Lowest level of a polyomino of 13 squares with hard, free and attractive walls

· · A B · ·
C D E F G H
I J K · L M

In the union of these 13 unit squares, a particle has the energy ∫|∇ψ|² + ∮αψ², so that ∂ψ/∂n + αψ = 0 on the boundary. Here α = −1 along the left of CI and the top of CD; α = 0 (free, or Neumann) along the bottom of IJK, the right of K and the bottom of F; and α = ∞ (hard, ψ = 0) on every other wall. Bound the lowest eigenvalue λ, in the continuum, and decide its sign. Also bound s = ∫ψ² over the walls with α = −1, for the normalized ground state.

Bounds are rounded outwards (lower ones down, upper ones up). Gaps and the bounds on s come from the printed numbers.

Along a straight run of squares, the energy per unit probability is at least the lowest level of an interval with the same length and end coefficients.

direction | runs | length | α at the ends | level ≥
along x | AB, LM | 2 | ∞, ∞ | 2.467
along x | CDEFGH | 6 | −1, ∞ | −1.000
along x | IJK | 3 | −1, 0 | −1.010
along y | AEK | 3 | 0, ∞ | 0.274
along y | BF | 2 | 0, ∞ | 0.616
along y | CI, DJ | 2 | −1, 0 | −1.067
along y | GL, HM | 2 | ∞, ∞ | 2.467

No square's two runs are cheaper than I's, so slicing gives λ ≥ −2.077.

From above, try a piecewise bilinear ψ with these corner values:

 ·  ·  0  0  0  ·  ·
20  7  0  0  0  0  0
 8  3  1  0  0  0  0
 5  2  1  0  0  0  0

Summed over A to M, ∫|∇ψ|² = (0 + 0 + 934 + 160 + 4 + 0 + 0 + 0 + 124 + 16 + 6 + 0 + 0)/6 = 622/3 and ∫ψ² = (0 + 0 + 3700 + 346 + 4 + 0 + 0 + 0 + 790 + 118 + 12 + 0 + 0)/36 = 2485/18. The integral of ψ² is 1391/3 where α = −1. So λ ≤ −4614/2485 ≤ −1.856.

Hersch's method gives each shared edge its own number p, and adds p∫ψ² over that edge to the energy on one side and −p∫ψ² on the other, which changes nothing in total. Each square then separates into intervals with these Robin coefficients at their ends (α at walls), and λ is at least the lowest square's level. The table gives each interval's two coefficients and its ground state, with rounded constants and coordinates measured within the square, and adds up the exact levels, each rounded down.

square | x ends: ground state | y ends: ground state | level ≥
A | (∞, 2.07): sin(2.30x) | (−2.73, ∞): sinh(2.71(1−y)) | 5.303 − 7.321 = −2.018
B | (−2.07, ∞): sinh(1.99(1−x)) | (−0.25, ∞): sin(1.39(1−y)) | −3.980 + 1.941 = −2.039
C | (−1, 1.07): sinh(0.989(1−x) + 1.6) | (0.79, −1): cosh(1.03y + 1.0) | −0.979 − 1.071 = −2.050
D | (−1.07, 2.02): sinh(0.966(1−x) + 0.52) | (0.72, −1): cosh(1.05y + 0.84) | −0.933 − 1.096 = −2.029
E | (−2.02, 1.55): cosh(2.03(1−x) + 1.0) | (0.53, 2.73): sin(1.44(1−y) + 0.49) | −4.119 + 2.069 = −2.050
F | (−1.55, 2.81): sinh(1.50(1−x) + 0.60) | (0, 0.25): cos(0.480y) | −2.264 + 0.230 = −2.034
G | (−2.81, 1.62): cosh(2.82(1−x) + 0.66) | (2.8, ∞): sin(2.43(1−y)) | −7.927 + 5.892 = −2.035
H | (−1.62, ∞): sinh(1.45(1−x)) | (−0.98, ∞): sin(0.244(1−y)) | −2.107 + 0.059 = −2.048
I | (−1, 1.04): sinh(0.994(1−x) + 1.9) | (0, −0.79): cosh(1.02y) | −0.988 − 1.049 = −2.037
J | (−1.04, 0.98): cosh(1.05(1−x) + 1.7) | (0, −0.72): cosh(0.965y) | −1.100 − 0.931 = −2.031
K | (−0.98, 0): cosh(1.18(1−x)) | (0, −0.53): cosh(0.799y) | −1.400 − 0.639 = −2.039
L | (∞, 2.51): sin(2.38x) | (∞, −2.8): sinh(2.78y) | 5.675 − 7.720 = −2.045
M | (−2.51, ∞): sinh(2.47(1−x)) | (∞, 0.98): sin(2.02y) | −6.124 + 4.088 = −2.036

Hence λ ≥ −2.050, set by C and E. Subdividing tightens this. Each row below uses the optimal p on its grid for the lower bound, and Rayleigh–Ritz with piecewise biquadratic functions for the upper one. The best trial state's kinetic energy is 1.93. Graded parts grow as 1:3:5:… from both ends.

parts per side | numbers p | functions | lower | upper | gap/kinetic energy | time
1 | 16 | 50 | −2.045 | −2.016 | 1.5% | 7 ms
2 equal | 84 | 204 | −2.040 | −2.023 | 0.88% | 20 ms
4 graded | 376 | 824 | −2.0348 | −2.0270 | 0.40% | 50 ms
8 graded | 1584 | 3312 | −2.0320 | −2.0285 | 0.18% | 0.1 s
16 graded | 6496 | 13280 | −2.0306 | −2.0291 | 0.078% | 0.8 s

The attraction pulls λ below zero, which the bilinear trial state is the first to prove.

If α = −1 is changed to β, the old ground state shows that the new level is at most −2.0291 + (β + 1)s.

β | lower | upper | hence
−1.5 | −4.5113 | −4.5104 | s ≤ 4.97
−1.1 | −2.4466 | −2.4448 | s ≤ 4.18
−0.9 | −1.6548 | −1.6523 | s ≥ 3.74
−0.5 | −0.5217 | −0.5174 | s ≥ 3.01

The best biquadratic trial state has s = 3.96, with 53.2% along the left of CI and 46.8% along the top of CD.